Effective mass along ∇x from the ground state's density, in a simple cubic lattice with space group Pm3̄m

In the infinite continuum, H = −∇² + (∇²√ρ)/√ρ has ground state √ρ, where

ρ = 1 + 0.06 C₁ − 0.2 C₂
C₁ = cos x + cos y + cos z
C₂ = cos 2x cos y cos z + cyclic

For small k along ∇x the lowest band is φ|k|². Bound φ = m/m*, which is also a mean-field condensate's superfluid fraction at this density. “+ cyclic” adds the two images, under x → y → z → x, of all the terms before it in its sum.

Bounds are rounded outwards (lower ones down, upper ones up). Percentages come from the printed numbers.

For periodic u, the state √ρ exp(iκ(x + u)) has energy κ²J, where J = ⟨ρ|∇(x + u)|²⟩ is a mean over the cell. The best u is exact to order κ², so φ = min J. Subdivision and a term-by-term estimate prove 0.22 ≤ ρ ≤ 1.4, so φ ≥ 0.22. By Cauchy–Schwarz, any conserved current also gives a lower bound. A uniform one gives φ ≥ 1/⟨1/ρ⟩ ≥ 0.97, and straight streamlines (Leggett) the mean of each line's harmonic mean, φ ≥ 0.98. At fixed x, ρ averages to 1 + 0.06 cos x, so the best u(x) gives the harmonic mean of that, φ ≤ 0.9982.

Any u has a residual r = ∇·ρ∇(x + u), and correcting it would lower J by exactly ⟨r (−∇·ρ∇)⁻¹ r⟩. Replacing ρ there by its extremes puts the minimum between J − R/0.22 and J − R/1.4, where R = ⟨r (−∇²)⁻¹ r⟩. These 26 waves are needed, with −∇²f = tf:

wave | t | mean square
f₁ = sin x | 1 | 1/2
f₂ = sin 2x cos y cos z | 6 | 1/8
f₃ = sin x cos 2y cos z + sin x cos y cos 2z | 6 | 1/4
f₄ = sin x cos y + sin x cos z | 2 | 1/2
f₅ = sin x cos y cos z | 3 | 1/8
f₆ = sin 2x | 4 | 1/2
f₇ = sin 2x cos y + sin 2x cos z | 5 | 1/2
f₈ = sin x cos 2y + sin x cos 2z | 5 | 1/2
f₉ = sin 2x cos 2y + sin 2x cos 2z | 8 | 1/2
f₁₀ = sin 2x cos 2y cos z + sin 2x cos y cos 2z | 9 | 1/4
f₁₁ = sin x cos 2y cos 2z | 9 | 1/8
f₁₂ = sin 3x cos y + sin 3x cos z | 10 | 1/2
f₁₃ = sin x cos 3y + sin x cos 3z | 10 | 1/2
f₁₄ = sin 3x cos y cos z | 11 | 1/8
f₁₅ = sin x cos 3y cos z + sin x cos y cos 3z | 11 | 1/4
f₁₆ = sin 3x cos 2y cos z + sin 3x cos y cos 2z | 14 | 1/4
f₁₇ = sin 2x cos 3y cos z + sin 2x cos y cos 3z | 14 | 1/4
f₁₈ = sin x cos 3y cos 2z + sin x cos 2y cos 3z | 14 | 1/4
f₁₉ = sin 4x | 16 | 1/2
f₂₀ = sin 3x cos 3y + sin 3x cos 3z | 18 | 1/2
f₂₁ = sin 4x cos 2y + sin 4x cos 2z | 20 | 1/2
f₂₂ = sin 2x cos 4y + sin 2x cos 4z | 20 | 1/2
f₂₃ = sin 3x cos 3y cos 2z + sin 3x cos 2y cos 3z | 22 | 1/4
f₂₄ = sin 2x cos 3y cos 3z | 22 | 1/8
f₂₅ = sin 4x cos 2y cos 2z | 24 | 1/8
f₂₆ = sin 2x cos 4y cos 2z + sin 2x cos 2y cos 4z | 24 | 1/4

∇x·∇C₁ = −f₁ and ∇x·∇C₂ = −2 f₂ − f₃. So u = 0 has r = −0.06 f₁ + 0.4 f₂ + 0.2 f₃ and R = 0.06²×(1/2)/1 + 0.4²×(1/8)/6 + 0.2²×(1/4)/6 ≈ 0.006800, giving 0.9690 ≤ φ ≤ 0.9952, which gains nothing from below. Next vary u in f₁, f₂ and f₃.

−∇·(C₁∇f₁) = f₄ + f₆
−∇·(C₂∇f₁) = (1/2) f₅ + f₁₀ + (3/2) f₁₄
−∇·(C₁∇f₂) = 2 f₅ + (5/2) f₇ + (7/2) f₁₀ + 4 f₁₄
−∇·(C₂∇f₂) = (3/8) f₃ + (1/8) f₄ + (5/8) f₁₂ + (5/8) f₁₃ + (7/8) f₁₆ + (7/8) f₁₈ + f₁₉ + (9/8) f₂₀ + (5/4) f₂₁ + (11/8) f₂₃ + (3/2) f₂₅
−∇·(C₁∇f₃) = 4 f₅ + (5/2) f₈ + (7/2) f₁₀ + 7 f₁₁ + 4 f₁₅
−∇·(C₂∇f₃) = (3/4) f₂ − (3/8) f₃ − (1/8) f₄ + (1/2) f₆ + (1/2) f₉ + (5/8) f₁₂ − (5/8) f₁₃ + (7/8) f₁₆ + (7/4) f₁₇ − (7/8) f₁₈ + (9/8) f₂₀ + (5/4) f₂₂ + (11/8) f₂₃ + (11/4) f₂₄ + (3/2) f₂₆

With coefficients c₁, c₂ and c₃, J = 1 + 0.06 c₁ − 0.1 c₂ − 0.1 c₃ + 0.5 c₁² + 0.75 c₂² − 0.0375 c₂c₃ + 1.51875 c₃². Near its minimum, u = −0.06 f₁ + 0.068 f₂ + 0.034 f₃ has J ≈ 0.993137 and
r = −0.0029 f₂ − 0.00145 f₃ + 0.00445 f₄ − 0.02232 f₅ + 0.007 f₆ − 0.0102 f₇ − 0.0051 f₈ + 0.0034 f₉ − 0.03342 f₁₀ − 0.01428 f₁₁ + 0.01275 f₁₂ + 0.00425 f₁₃ − 0.03432 f₁₄ − 0.00816 f₁₅ + 0.01785 f₁₆ + 0.0119 f₁₇ + 0.00595 f₁₈ + 0.0136 f₁₉ + 0.02295 f₂₀ + 0.017 f₂₁ + 0.0085 f₂₂ + 0.02805 f₂₃ + 0.0187 f₂₄ + 0.0204 f₂₅ + 0.0102 f₂₆.
Then R ≈ 0.000156 (its largest parts being 20% from f₁₀, 13% from f₅ and 9.4% from f₂₀), so 0.99242 ≤ φ ≤ 0.99303. The best u has the symmetry of ∇x·∇ρ, and all such waves up to a cutoff give:

symmetrized waves in u | J ≤ | φ ≥ | φ ≤ | width/(1 − φ) | time
8 with t ≤ 6 | 0.99309 | 0.99255 | 0.99301 | 6.5% | 2 ms
19 with t ≤ 13 | 0.99302 | 0.99272 | 0.99298 | 3.7% | 1 ms
44 with t ≤ 25 | 0.992943 | 0.992920 | 0.992939 | 0.27% | 2 ms
98 with t ≤ 44 | 0.9929358 | 0.9929325 | 0.9929353 | 0.040% | 4 ms
217 with t ≤ 77 | 0.99293467 | 0.99293447 | 0.99293464 | 0.0024% | 12 ms

So 1.00711563 ≤ m*/m ≤ 1.00711581. Second order in ρ − 1 gives 1 − 0.006800, which is provably too high, by about 3.8% of 1 − φ.

Changing the modulation gives:

ρ | second order | certified φ
1 + 0.03 C₁ − 0.1 C₂ | 0.99830 | [0.99828, 0.99829]
1 − 0.03 C₁ + 0.1 C₂ | 0.99830 | [0.99829, 0.99830]
1 − 0.2 C₂ | 0.99500 | [0.99486, 0.99487]
1 + 0.06 C₁ | 0.99820 | [0.99819, 0.99820]